Levels of the smeared Cornell potential for bottom–charm mesons, bounded by its classical partition function

In the continuum in three dimensions, H = −0.4∇² + V(r), in GeV and GeV⁻¹, for a reduced mass of 1.25, with V(r) = −0.6 erf(2r)/r + 0.18r. Bound the lowest level E for ℓ = 0, 1, 2, 5, 6, 7 and 10, from integrals of the Boltzmann factor e^(−tV). Errors, in brackets, are relative to the kinetic energy.

Bounds are rounded outwards (lower ones down, upper ones up). Errors come from the printed numbers, unless stated otherwise.

Dividing out r^ℓ makes each of these levels a ground state in D = 3 + 2ℓ dimensions. There the classical partition function is Z = cJ/(0.4t)^(D/2), with J = ∫r^(D−1) e^(−tV) dr and c = 2^(1−D)/Γ(D/2). Golden–Thompson gives e^(−tE) ≤ Z for every t (Symanzik's bound). One can instead bound the kinetic energy by the density's entropy (log-Sobolev), and then use Gibbs' variational principle. That raises the bound to E ≥ (D ln(e/2) − ln Z)/t, which is exact for an oscillator. For comparison, Hardy's inequality gives E ≥ min[V + 0.1(D − 2)²/r²]. From above, ψ = e^(−tV/2) has the energy ⟨V⟩ + 0.1t²⟨V′²⟩, where V′ = 0.18 + 0.6 erf(2r)/r² − 2.4e^(−4r²)/(√π r). Integrals are enclosed in interval arithmetic, and errors are measured from the middle of a validated node count's interval.

For ℓ = 0, D = 3, c = 1/(2√π) and 0.1174 < E < 0.1175, with a kinetic energy near 0.344.
- Hardy's inequality gives the minimum of V + 0.1/r², at r ≈ 0.55, so E ≥ −0.531 (189%).
- Symanzik, at t = 4.9: J ≈ 25.44 and ln Z ≈ 0.961, so E ≥ −0.197 (91%).
- Log-Sobolev, at t = 4.5: J ≈ 21.41627, so tE is at least about 0.920558 − 0.916959, and E ≥ 0.0007 (34%). Numerically, Gibbs' step causes 87% of the unrounded error.
- The trial state, at t = 3.5: ⟨V⟩ ≈ 0.1948 and ⟨V′²⟩ ≈ 0.328715, so E ≤ 0.598 (140%).

The log-Sobolev bound in the other sectors:
ℓ | c | t | J | ln Z | lower
1 | 1/(12√π) | 6.4 | 56.763 | −1.3684 | 0.453 (22%)
2 | 1/(120√π) | 8.2 | 213.24 | −4.1549 | 0.768 (11%)
5 | 1/(665280√π) | 12 | 86429 | −12.8093 | 1.399 (2.3%)
6 | 1/(17297280√π) | 12.6 | 1469250 | −15.16871 | 1.5691 (1.6%)
7 | 1/(518918400√π) | 13 | 3.63647×10⁷ | −17.24411 | 1.7277 (1.4%)
10 | 1/(28158588057600√π) | 15 | 4.19526×10¹¹ | −25.38408 | 2.1627 (0.88%)

The other two lower bounds, the trial state's upper bound, and the true level with its uncertified kinetic energy:
ℓ | Hardy | Symanzik | trial state | E between | ⟨T⟩
1 | 0.263 (74%) | 0.222 (86%) | 0.911 (104%) | 0.5331 and 0.5332 | 0.363
2 | 0.606 (51%) | 0.517 (73%) | 1.050 (60%) | 0.8104 and 0.8105 | 0.402
5 | 1.263 (27%) | 1.088 (59%) | 1.466 (9.9%) | 1.4116 and 1.4117 | 0.548
6 | 1.439 (24%) | 1.233 (58%) | 1.620 (6.9%) | 1.57889 and 1.57890 | 0.595
7 | 1.604 (21%) | 1.367 (58%) | 1.772 (5.5%) | 1.73670 and 1.73671 | 0.642
10 | 2.051 (15%) | 1.730 (57%) | 2.195 (3.3%) | 2.16953 and 2.16954 | 0.773

Hardy beats Symanzik for ℓ = 1, 2, 5, 6, 7 and 10, but never beats log-Sobolev here.